Testing the textbook uncertainty estimate for a Coulomb-plus-linear potential in four dimensions

(a) A particle in four dimensions has H = −∇² + V with V = r − 4/r (ħ²/2m = 1). E₀ is its lowest energy with angular momentum ℓ = 1. The kinetic energy here is at least 9/⟨r²⟩. Let C be the minimum over s > 0 of F = 9/s² + V(s). Prove or refute the claim E₀ ≥ C.
(b) As in (a), with V = 2r − 4/r.
(c) As in (a), with V = 4r − 4/r.

Bounds, including those on C, are rounded outwards (lower ones down, upper ones up). Gaps and percentages come from the rounded numbers as printed.

(a) Writing ψ = rYf(r), with Y a spherical harmonic, makes f a radial function in 6 dimensions, with ∇²f = f″ + 5f′/r and weight r⁵.

Jensen's inequality would settle it if V were convex in r², but r and −4/r are concave in it. Here F = s − 4/s + 9/s², and
  s²(F − 111/50) = s³ − 111s²/50 − 4s + 9 = s(s − 2)² + (16/9)(s − 9/4)² + s²/450 ≥ 0
while F(2) = 2 − 2 + 9/4 = 9/4 = 2.25. So C is at most that, and at least 111/50 = 2.22.

Take f = φ = r e^(−2r), so that f′/φ = 1/r − 2. Averaging over the normalized φ², ⟨rⁿ⁺¹⟩/⟨rⁿ⟩ = (n + 8)/4, so ⟨1/r²⟩ = 8/21, ⟨1/r⟩ = 4/7 and ⟨r⟩ = 2. Then
  kinetic = ⟨4 − 4/r + 1/r²⟩ = 4 − 16/7 + 8/21 = 44/21
  potential = ⟨r − 4/r⟩ = 2 − 16/7 = −2/7
and E₀ ≤ 44/21 − 2/7 = 38/21 < 1.81. That is less than C, so the claim is false.

A valid lower bound. For real W(r), integrating ‖f′ + Wf‖² by parts gives H = A†A + U, with A = d/dr + W and U = V + div W − W², where div W = W′ + 5W/r (it is enough to treat f that vanish near r = 0). As A†A ≥ 0, E₀ ≥ inf U, and a number lies under U if the difference can be written with no negative term. With W = a, U = r − a² + (5a − 4)/r, and inf U is largest near a = 1.42. For W = 3/2,
  div W = 15/(2r) and W² = 9/4
  U = r − 9/4 + 7/(2r)
  r(U − 89/60) = r² − 56r/15 + 7/2 = (r − 28/15)² + 7/450 ≥ 0
so E₀ ≥ 89/60 > 1.48.

So 1.48 ≤ E₀ ≤ 1.81, a gap of 15% of the kinetic energy (2.15). Numerically (uncertified) E₀ ≈ 1.797. On the same scale the lower bound misses it by 15%, and the upper by 0.60%. C ≈ 2.236 lies above the numerical E₀ by 20% of that scale.

(b) Jensen's inequality would settle it if V were convex in r², but 2r and −4/r are concave in it. Here F = 2s − 4/s + 9/s², and
  s²(F − 83/20) = 2s³ − 83s²/20 − 4s + 9 = (s − 7/4)²(2s + 9/4) + (3/5)(s − 15/8)² ≥ 0
while F(5/3) = 10/3 − 12/5 + 81/25 = 313/75 < 4.174. So C is at most that, and at least 83/20 = 4.15.

Take f = φ = r e^(−5r/2), so that f′/φ = 1/r − 5/2. Averaging over the normalized φ², ⟨rⁿ⁺¹⟩/⟨rⁿ⟩ = (n + 8)/5, so ⟨1/r²⟩ = 25/42, ⟨1/r⟩ = 5/7 and ⟨r⟩ = 8/5. Then
  kinetic = ⟨25/4 − 5/r + 1/r²⟩ = 25/4 − 25/7 + 25/42 = 275/84
  potential = ⟨2r − 4/r⟩ = 16/5 − 20/7 = 12/35
and E₀ ≤ 275/84 + 12/35 = 217/60 < 3.617. That is less than C, so the claim is false.

A valid lower bound. With W = a, U = 2r − a² + (5a − 4)/r, and inf U is largest near a = 1.68. For W = 3/2,
  div W = 15/(2r) and W² = 9/4
  U = 2r − 9/4 + 7/(2r)
  r(U − 3) = 2r² − 21r/4 + 7/2 = 2(r − 21/16)² + 7/128 ≥ 0
so E₀ ≥ 3.

So 3.000 ≤ E₀ ≤ 3.617, a gap of 20% of the kinetic energy (3.03). Numerically (uncertified) E₀ ≈ 3.5916. On the same scale the lower bound misses it by 20%, and the upper by 0.84%. C ≈ 4.1527 lies above the numerical E₀ by 19% of that scale.

(c) Jensen's inequality would settle it if V were convex in r², but 4r and −4/r are concave in it. Here F = 4s − 4/s + 9/s², and
  s²(F − 73/10) = 4s³ − 73s²/10 − 4s + 9 = 4s(s − 3/2)² + (47/10)(s − 65/47)² + 1/94 ≥ 0
while F(3/2) = 6 − 8/3 + 4 = 22/3 < 7.34. So C is at most that, and at least 73/10 = 7.3.

The state f = e^(−a²r²/2) has ⟨rⁿ⁺²⟩/⟨rⁿ⟩ = (n + 6)/(2a²) and ⟨r⟩ = 15√π/(16a), and kinetic energy 3a². So ⟨H⟩ = 3a² + 15√π/(4a) − 3√π·a/2, which has a minimum near a = 1.21, and a = 5/4 gives E₀ ≤ 75/16 + 3√π − 15√π/8 = 75/16 + 9√π/8 < 6.69. That is less than C, so the claim is false.

A valid lower bound. With W = a, U = 4r − a² + (5a − 4)/r, and inf U is largest near a = 2.02. For W = 2,
  div W = 10/r and W² = 4
  U = 4r − 4 + 6/r
  r(U − 23/4) = 4r² − 39r/4 + 6 = 4(r − 39/32)² + 15/256 ≥ 0
so E₀ ≥ 23/4 = 5.75.

So 5.75 ≤ E₀ ≤ 6.69, a gap of 21% of the kinetic energy (4.40). Numerically (uncertified) E₀ ≈ 6.583. On the same scale the lower bound misses it by 19%, and the upper by 2.4%. C ≈ 7.322 lies above the numerical E₀ by 17% of that scale.